Ranking 5 shapes of H₅⁴⁺

Shape I: Sites 1–5 are fixed in the xy plane at (0,1), (1,0), (1,2), (3,2) and (5,2), with x in units of 0.55 and y in units of 0.55√3.
Shape II: Sites 1–5 are fixed in the xy plane at (0,1), (0,3), (1,0), (1,2) and (1,4), with x in units of 0.55 and y in units of 0.55√3.
Shape III: Sites 1–5 are fixed in the xy plane at (0,1), (1,0), (1,2), (2,1) and (4,1), with x in units of 0.55 and y in units of 0.55√3.
Shape IV: Sites 1–5 are fixed at (0,2,0), (1,0,1), (1,2,1), (2,1,1) and (3,2,1), in units of 1.1/√2.
Shape V: Sites 1–5 are fixed in the xy plane at (0,0), (2,0), (2,2), (3,1) and (5,1), with x in units of 0.55 and y in units of 0.55√3.
Each site holds a proton. An electron in ℝ³ has H = −½Δ − Σ Zᵢ/rᵢ in atomic units, Zᵢ being the 5 charges and rᵢ its distances to them. How do I, II, III, IV and V rank by the ground energy E, and by E + U with the nuclear repulsion U?

Bounds are rounded outwards (lower ones down, upper ones up). Differences and the percentage come from the printed bounds.

First, each one's point group, its repulsion, and the upper bound from an atomic orbital exp(−Zᵢrᵢ) on the best site:
I (Cs): U = 4/1.1 + 2/√3.63 + 2/2.2 + 2/√8.47 is in [6.2823, 6.2824]. Site 3 feels the potential 2/1.1 + 1/1.91 + 1/2.2 ≈ 2.80, and gives E ≤ −2.82.
II (C₂v): U = 4/1.1 + 3/√3.63 + 2/√8.47 + 1/√14.52 is in [6.1605, 6.1606]. Site 4 feels the potential 2/1.1 + 2/1.91 ≈ 2.87, and gives E ≤ −2.87.
III (C₂v): U = 6/1.1 + 3/√3.63 + 1/2.2 is in [7.4836, 7.4837]. Site 4 feels the potential 4/1.1 ≈ 3.64, and gives E ≤ −3.29.
IV (C₁): U = 4/1.1 + 2/√2.42 + 2/√3.63 + 1/2.2 + 1/√6.05 is in [6.8328, 6.8329]. Site 4 feels the potential 3/1.1 + 1/1.91 ≈ 3.25, and gives E ≤ −3.08.
V (Cs): U = 4/1.1 + 4/√3.63 + 1/2.2 + 1/√8.47 is in [6.5339, 6.5340]. Site 4 is as in IV.

By Lieb's monotonicity theorem, E can't fall if none of the 10 distances shrinks.
E(III) ≤ E(I): going from one to the other stretches R₁₄ from 1.1 to 1.91, R₁₅ from 2.2 to 2.91, R₂₄ from 1.1 to 2.2, R₂₅ from 1.91 to 2.91 and R₃₅ from 1.91 to 2.2.
E(III) ≤ E(II): sending III's sites 1–5 to II's 1, 3, 4, 2, 5 stretches R₁₄ from 1.1 to 1.91, R₁₅ from 2.2 to 2.91, R₂₄ from 1.1 to 2.91 and R₂₅ from 1.91 to 3.81.
E(III) ≤ E(V): going from one to the other stretches R₁₃ from 1.1 to 2.2, R₁₄ from 1.1 to 1.91 and R₁₅ from 2.2 to 2.91.

Write E = −k²/2. Relative to −½Δ + k²/2, each k/rᵢ has the eigenvalue 1/n on the nth shell of Sturmians (hydrogen orbitals with exponent k) about its site. Raising these to 1/(N+1) past shell N can only strengthen the attraction, and dropping them only weaken it, so finite matrices enclose E (Birman–Schwinger). The table has these enclosures, and how many of the 10 pairs they order.
N | I | II | III | IV | V | by E | by E+U | time
2 | [−3.69, −2.53] | [−3.68, −2.44] | [−4.11, −3.15] | [−3.88, −2.86] | [−3.78, −2.69] | 0 | 0 | 80 ms
4 | [−3.40, −3.24] | [−3.35, −3.15] | [−3.946, −3.877] | [−3.692, −3.619] | [−3.558, −3.463] | 9 | 7 | 0.1 s
6 | [−3.369, −3.337] | [−3.315, −3.275] | [−3.934, −3.916] | [−3.678, −3.659] | [−3.542, −3.518] | 10 | 10 | 0.2 s
9 | [−3.3623, −3.3534] | [−3.307, −3.296] | [−3.9295, −3.9234] | [−3.6736, −3.6671] | [−3.5362, −3.5291] | 10 | 10 | 2.1 s

With the best bounds above, the differences in E are IV − III in [0.249, 0.263], V − IV in [0.130, 0.145], I − V in [0.166, 0.183] and II − I in [0.046, 0.067]. So III < IV < V < I < II. The widest enclosure is 1.8% of the least difference between III and II, 0.6164. The single orbitals wrongly put II below I. The differences in E + U are I − II in [0.055, 0.076], V − I in [0.068, 0.085], IV − V in [0.154, 0.169] and III − IV in [0.388, 0.402]. So II < I < V < IV < III.